Moment hierarchy for the spin-5/2 Heisenberg model on a planar tiling (3⁶; 3².5²; 5³; 5⁴), J = (1, −0.5, 0.4, 0.5)

Spins 5/2 sit on an infinite planar tiling with the polygons (3⁶; 3².5²; 5³; 5⁴) around its vertices. Its 2D cell has twelve sites (A, B1 to B3, C1 to C6, D1, D2), and C3(−1,1) is C3 shifted by (−1,1) cells. Each cell's 24 bonds form four symmetry classes:
class 1, J₁ = 1: B1–C1, B1–C3(−1,1), B2–C5, B2–C6(0,1), B3–C2(−1,0), B3–C4 (making three-site paths)
class 2, J₂ = −0.5: B1–D1, B1–D2, B2–D1(1,0), B2–D2, B3–D1, B3–D2(0,−1) (making a connected net)
class 3, J₃ = 0.4: C1–C4, C1–C5, C2–C3, C2–C5, C3–C6, C4–C6 (making hexagons)
class 4, J₄ = 0.5: A–C1, A–C2, A–C3, A–C4, A–C5, A–C6 (making six-arm stars)
H = Σ J Sᵢ·Sⱼ counts each bond once, with ħ = 1. Bound the ground-state energy per site, e.

Bounds and proved ranges are rounded outwards (lower ends down, upper ends up). Gaps and percentages come from the printed numbers.

Let c₁, c₂, c₃, c₄ be the means of ⟨S·S⟩ over each class. Then e = 0.5 c₁ − 0.25 c₂ + 0.2 c₃ + 0.25 c₄. Adding angular momenta shows −c₂ ≥ −25/4 on a bond, 2c₁ ≥ −15 on a two-arm star (B1, C1, C3(−1,1)), c₁ + 2c₃ ≥ −85/4 on a three-arm star (C1, B1, C4, C5) and c₃ + 2c₄ ≥ −51/4 on a triangle (A, C1, C5). Multiplying by 0.25, 0.23125, 0.0375 and 0.125 and summing gives e ≥ −7.4219.

Any state bounds e from above. These repeat a unit along the given cell vectors, perhaps with commuting or disjoint gates on top, so that interval arithmetic can evaluate them on the infinite lattice.
optimized unit | repeated by | e ≤
24 unentangled spins | (1,0) (1,−2) | −5.3603
24 spins with 48 commuting gates exp(−iθSᶻSᶻ), one a bond, in local axes | (1,0) (1,−2) | −5.7415
four 6-site clusters | (1,0) (1,−2) | −5.7365
four 6-site clusters joined by ten 2-site gates | (1,0) (1,−2) | −5.7751

The matrix ⟨P†Q⟩ over any list of operators is positive semidefinite in every state. A ground state averaged over symmetries keeps its energy, so entries can be equated under translations and 12 point operations, and many vanish or coincide by spin symmetries and time reversal. Optimizing over the remaining entries, or moments, is a semidefinite program, whose dual certificate is verified in interval arithmetic. Lists are centred on A, B1, C1 and D1, with 1 included, and reach is the sum of an operator's sites' distances from the centre, in bonds. For example, with A, C1, C2 as sites 0 to 2, the matrix's real part, summed over components, includes
P \ Q | S₀ | S₁ | S₂ | iS₀×S₁ | iS₀×S₂
S₀ | 35/4 | c₄ | c₄ | −c₄ | −c₄
S₁ | c₄ | 35/4 | ⟨S₁·S₂⟩ | c₄ | 0
S₂ | c₄ | ⟨S₁·S₂⟩ | 35/4 | 0 | c₄
iS₀×S₁ | −c₄ | c₄ | 0 | 1225/16 − c₄ − ⟨(S₀·S₁)²⟩ | (35/4)⟨S₁·S₂⟩ − Re⟨(S₀·S₁)(S₀·S₂)⟩
iS₀×S₂ | −c₄ | 0 | c₄ | (35/4)⟨S₁·S₂⟩ − Re⟨(S₀·S₁)(S₀·S₂)⟩ | 1225/16 − c₄ − ⟨(S₀·S₂)²⟩

rung | operators added (how many at each centre) | moments | e ≥ | relative gap to −5.7751 | uncertified c₁, c₂, c₃, c₄ | seconds
1 | Sᵢ to reach 1 (7+5+5+4) | 12 | −8.6543 | 50% | −8.75, 8.75, −7.04, −2.74 | <0.1
2 | Sᵢ to reach 3 (25+29+25+28) | 66 | −7.6140 | 32% | −8.13, 7.00, −2.41, −5.27 | <0.1
3 | Sᵢ·Sⱼ on bonds to reach 4 (18+22+20+15) | 144 | −7.6140 | 32% | −8.13, 7.00, −2.41, −5.27 | <0.1
4 | Sᵢ×Sⱼ on bonds to reach 5 (36+40+32+33) | 410 | −6.1544 | 6.6% | −7.00, 4.76, −2.26, −4.05 | 0.2
5 | rank-2 SᵢSⱼ on bonds to reach 4 (18+22+20+15) | 410 | −6.1544 | 6.6% | −7.00, 4.76, −2.26, −4.05 | 0.2
6 | products of spins two steps apart to reach 3 (81+72+66+54) | 1218 | −6.0794 | 5.3% | −6.93, 4.65, −2.32, −3.94 | 1
7 | three-spin products to reach 2 (60+24+24+12) | 1397 | −6.0547 | 4.8% | −6.95, 4.62, −2.16, −3.98 | 2
8 | Sᵢ to reach 5 (73+67+67+67); Sᵢ·Sⱼ on bonds to reach 5 (36+40+32+33); rank-2 SᵢSⱼ on bonds to reach 5 (36+40+32+33); products of spins two steps apart to reach 4 (153+138+126+135); three-spin products to reach 4 (156+64+100+48) | 4489 | −6.0212 | 4.3% | −6.92, 4.61, −2.07, −3.97 | 32
Rank 2 is the symmetric traceless part of the tensor product, and pairs two steps apart get all three products. Three-spin products live on connected triples, as Sᵢ(Sⱼ·Sₖ) and Sᵢ·(Sⱼ×Sₖ). The levels of a bond require −c₂ ≥ −6.25, but rungs 1, 2 and 3 have −8.75, −7.00 and −7.00. Rung 4 has −4.76.

Starting from rung 7's −6.0547, each group of operators is either dropped or extended by one shell, and the extensions' gains were used to choose rung 8:
operators | e ≥ if dropped | next reach (how many) | moments | e ≥ if extended
Sᵢ | −6.1729 | 4 (49+45+43+46) | 1749 | −6.0473
Sᵢ·Sⱼ on bonds | −6.0764 | 5 (36+40+32+33) | 1571 | −6.0528
Sᵢ×Sⱼ on bonds | −6.2081 | 6 (36+46+38+45) | 1546 | −6.0533
rank-2 SᵢSⱼ on bonds | −6.0547 | 5 (36+40+32+33) | 1571 | −6.0547
products of spins two steps apart | −6.0953 | 4 (153+138+126+135) | 2355 | −6.0430
three-spin products | −6.0794 | 3 (108+64+68+48) | 2054 | −6.0409
Dropping Sᵢ×Sⱼ on bonds costs most, 0.1534 or 55% of that rung's gap. Of the extensions that were run, that of three-spin products gains most, 0.0138 or 4.9% of that rung's gap.

Rung 8 raises the −7.4219 worked out above to −6.0212, with a separate certificate that isn't printed. So −6.0212 ≤ e ≤ −5.7751, which is 0.4148 to 0.6609 below the unentangled state's −5.3603. Minimizing and maximizing a mean under rung 7 and e ≤ −5.7751 bounds it too.
symmetry-averaged mean | rung 8, uncertified | best trial state | proved range
c₁ | −6.920 | −6.792 | −7.490 to −5.548
c₂ | 4.613 | 4.862 | 2.280 to 5.957
c₃ | −2.071 | −0.898 | not run
c₄ | −3.974 | −3.937 | −5.905 to −1.871
S·S on A–B1 (2 steps) | 4.753 | not run | 1.757 to 5.964
S·S on A–D1 (3 steps) | 5.547 | not run | ≥ −0.617 (valid, but the solve stopped short)
S·S on A–C2(−1,0) (3 steps) | −4.284 | not run | −6.374 to 1.154
S·S on A–B1(1,0) (4 steps) | 2.456 | not run | not run
S·S on A–C1(1,0) (4 steps) | −1.058 | not run | not run

At other values of J₄, rung 7 and a state with commuting gates, its repeating unit and angles chosen afresh for each row, give these bounds, beside the rung's uncertified means:
J₄ | e ≥ | e ≤ | relative gap | c₁ | c₂ | c₃ | c₄ | S·S on A–B1
−0.1 | −5.4080 | −5.0768 | 6.5% | −6.70 | 3.96 | −4.80 | 2.20 | −4.38
0.1 | −5.4098 | −5.0795 | 6.5% | −6.70 | 3.95 | −4.77 | −2.34 | 4.28
0.3 | −5.6917 | −5.3677 | 6.0% | −6.83 | 4.28 | −3.58 | −3.26 | 4.60
0.7 | −6.4858 | −6.1978 | 4.6% | −7.05 | 4.96 | −0.47 | −4.64 | 5.00
0.9 | −6.9832 | −6.7133 | 4.0% | −7.15 | 5.30 | 1.53 | −5.31 | 5.23
1.3 | −8.1698 | −8.0062 | 2.0% | −7.27 | 5.87 | 5.51 | −6.41 | 5.66